The three lowest ³S levels of Ar¹⁴⁺, by Lehmann's method

Ar¹⁴⁺ has four electrons around a clamped point nucleus of charge Z = 18. In the continuum, H = Σᵢ(pᵢ²/2 − 18/rᵢ) + Σᵢ<ⱼ 1/rᵢⱼ hartree. The sector ³S has spin 1, L = 0 and even parity, with multiplets at E₁ ≤ E₂ ≤ …. Enclose E₁, E₂ and E₃.

Bounds and ranges are rounded outwards (lower ends down, upper ends up), with c and η rounded up. Gaps and the last table's ranges come from the printed numbers.

For a large nuclear charge Z, first-order perturbation theory gives:
order as Z → ∞ | configuration | energy | at Z = 18
1 | 97.5% 1s²2s3s and 2.5% 1s²2p3p | −(85/72)Z² + 1.2900Z | −359.28
2 | 97.5% 1s²2p3p and 2.5% 1s²2s3s | −(85/72)Z² + 1.3992Z | −357.31
3 | 99.1% 1s²2s4s and 0.9% 1s²2p4p | −(37/32)Z² + 1.1839Z | −353.31
4 | 99.1% 1s²2p4p and 0.9% 1s²2s4s | −(37/32)Z² + 1.2702Z | −351.76

Lehmann's method needs a proved count of the ³S levels below some ρ. Bazley's inequality 1/r₁₂ ≥ P(P r₁₂ P)⁻¹P gives solvable Hamiltonians below H, where P projects on pairs from a set of hydrogenic and compact Slater-type orbitals. All omitted orbitals of each l are lowered to the first of them (marked ≥) and feel no repulsion, so the lowest state that uses one is infinitely degenerate, and caps every bound.
orbitals | states | cap (core + omitted orbitals) | E₁ ≥ | E₂ ≥ | E₃ ≥ | E₄ ≥
no repulsion | – | – | −382.5 | −382.5 | −374.625 | −374.625
1s–4s, 2p–4p | 120 | ²S + ≥5s at −356.264 | −363.655 | −362.154 | −357.490 | −356.287
1s–4s, 2p–4p + 2 compact | 370 | ²S + ≥5s at −354.095 | −361.389 | −360.040 | −355.299 | −354.234
1s–4s, 2p–4p + 5 compact | 1155 | ²S + ≥5s at −353.549 | −360.753 | −359.298 | −354.724 | −353.561
1s–4s, 2p–5p + 5 compact | 1767 | ²S + ≥5s at −353.548 | −360.750 | −359.235 | −354.722 | −353.548
1s–5s, 2p–5p + 9 compact | 5748 | ²S + ≥6s at −351.354 | −360.435 | −358.880 | −354.394 | −353.139
1s–5s, 2p–5p + 25 compact | 78636 | ²S + ≥6s at −351.159 | −360.151 | −358.531 | −354.120 | −352.812

From above, 500 Gaussians exp(−Σ aᵢⱼ rᵢ·rⱼ), projected on ³S, give E₁ ≤ −359.9599, E₂ ≤ −358.237 and E₃ ≤ −353.905. E₁ and E₂ are at least 1.4 apart; E₂ and E₃ are at least 4.1 apart; E₃ and E₄ are at least 1.0 apart. So exactly three levels lie below ρ = −352.812.

If (H − x)(H − ρ)/(H + c) is negative on a j-dimensional trial space, with H + c > 0, at least j levels lie between x and ρ. For normalized Ritz vectors ψᵢ with values Uᵢ, the inverse is needed only on Rᵢ = (H − Uᵢ)ψᵢ, and only from above (Goerisch). Split H into kinetic and potential energy, T + V. In this sector H ≥ −360.151, so a dilation gives 0.88T + V ≥ −360.151/0.88. Hence H + c ≥ 0.12(T + 40) for c = 414.1 ≥ 0.12 × 40 + 360.151/0.88. Heat kernels then give a matrix η ≥ ⟨Rᵢ,(T + 40)⁻¹Rⱼ⟩. As (ρ + c)/0.12 ≤ 511, level i loses about 511ηᵢᵢ/(ρ − Uᵢ) while that is well below the spacings. Otherwise a higher vector's loss can drag down the levels beneath it. The proved bounds solve the whole 3×3 problem, in ball arithmetic.
25 Gaussians (3.1 s): U = −359.666, −353.584, −350.872. The last isn't below ρ, so this count gives no lower bound.
70 Gaussians (11 s):
  U₁ = −359.902, ‖R₁‖² = 7970, η₁₁ = 0.0514, proved E₁ ≥ −374.8
  U₂ = −358.084, ‖R₂‖² = 9310, η₂₂ = 0.104, proved E₂ ≥ −366.70
  U₃ = −353.833, ‖R₃‖² = 7950, η₃₃ = 0.0639, proved E₃ ≥ −363.26
200 Gaussians (60 s):
  U₁ = −359.954, ‖R₁‖² = 3050, loss ≈ 511 × 0.00529/7.14 = 0.38, proved E₁ ≥ −360.346
  U₂ = −358.226, ‖R₂‖² = 2920, loss ≈ 511 × 0.0121/5.41 = 1.1, proved E₂ ≥ −359.34
  U₃ = −353.896, ‖R₃‖² = 3240, loss ≈ 511 × 0.00785/1.08 = 3.7, proved E₃ ≥ −357.37
500 Gaussians (400 s):
  U₁ = −359.9599, ‖R₁‖² = 918, loss ≈ 511 × 5.61×10⁻⁴/7.15 = 0.040, proved E₁ ≥ −360.0002
  U₂ = −358.237, ‖R₂‖² = 1010, loss ≈ 511 × 0.00156/5.43 = 0.15, proved E₂ ≥ −358.384
  U₃ = −353.905, ‖R₃‖² = 964, loss ≈ 511 × 8.88×10⁻⁴/1.09 = 0.42, proved E₃ ≥ −354.318

Lower bounds with 500 Gaussians, and gaps relative to binding energies of about 13.5, 11.7 and 7.41:
method | E₁ | E₂ | E₃
comparison Hamiltonian | −360.151 (1.4%) | −358.531 (2.5%) | −354.120 (2.9%)
Lehmann without the weight 1/(H + c) | −1236 (6500%) | −545 (1600%) | −489 (1800%)
one vector, ρ = the next comparison level | −360.136 (1.3%) | −358.426 (1.6%) | −354.318 (5.6%)
one vector, ρ = the bound just proved for the level above | −360.126 (1.2%) | −358.435 (1.7%) | −354.318 (5.6%)
all three vectors together | −360.0002 (0.30%) | −358.384 (1.3%) | −354.318 (5.6%)
For E₁, moving ρ from −358.531 to −352.812 by including the higher vectors narrows the gap by a factor of 4.4.

The ³S continuum starts at the lowest ²S level of Ar¹⁵⁺, which a separate calculation puts in [−346.500, −346.498]. The best enclosures follow, with each binding energy also written as 112.5/ν². The last two columns are the trial states', and uncertified.
i | Eᵢ | Eᵢ − E₁ | binding | ν | ⟨Σrᵢ⟩ | repulsion
1 | [−360.0002, −359.9599] | 0 | [13.459, 13.503] | [2.8864, 2.8912] | 1.37 | 21.86
2 | [−358.384, −358.237] | [1.57, 1.77] | [11.73, 11.89] | [3.075, 3.097] | 1.29 | 23.33
3 | [−354.120, −353.905] | [5.83, 6.10] | [7.40, 7.63] | [3.839, 3.900] | 2.05 | 20.12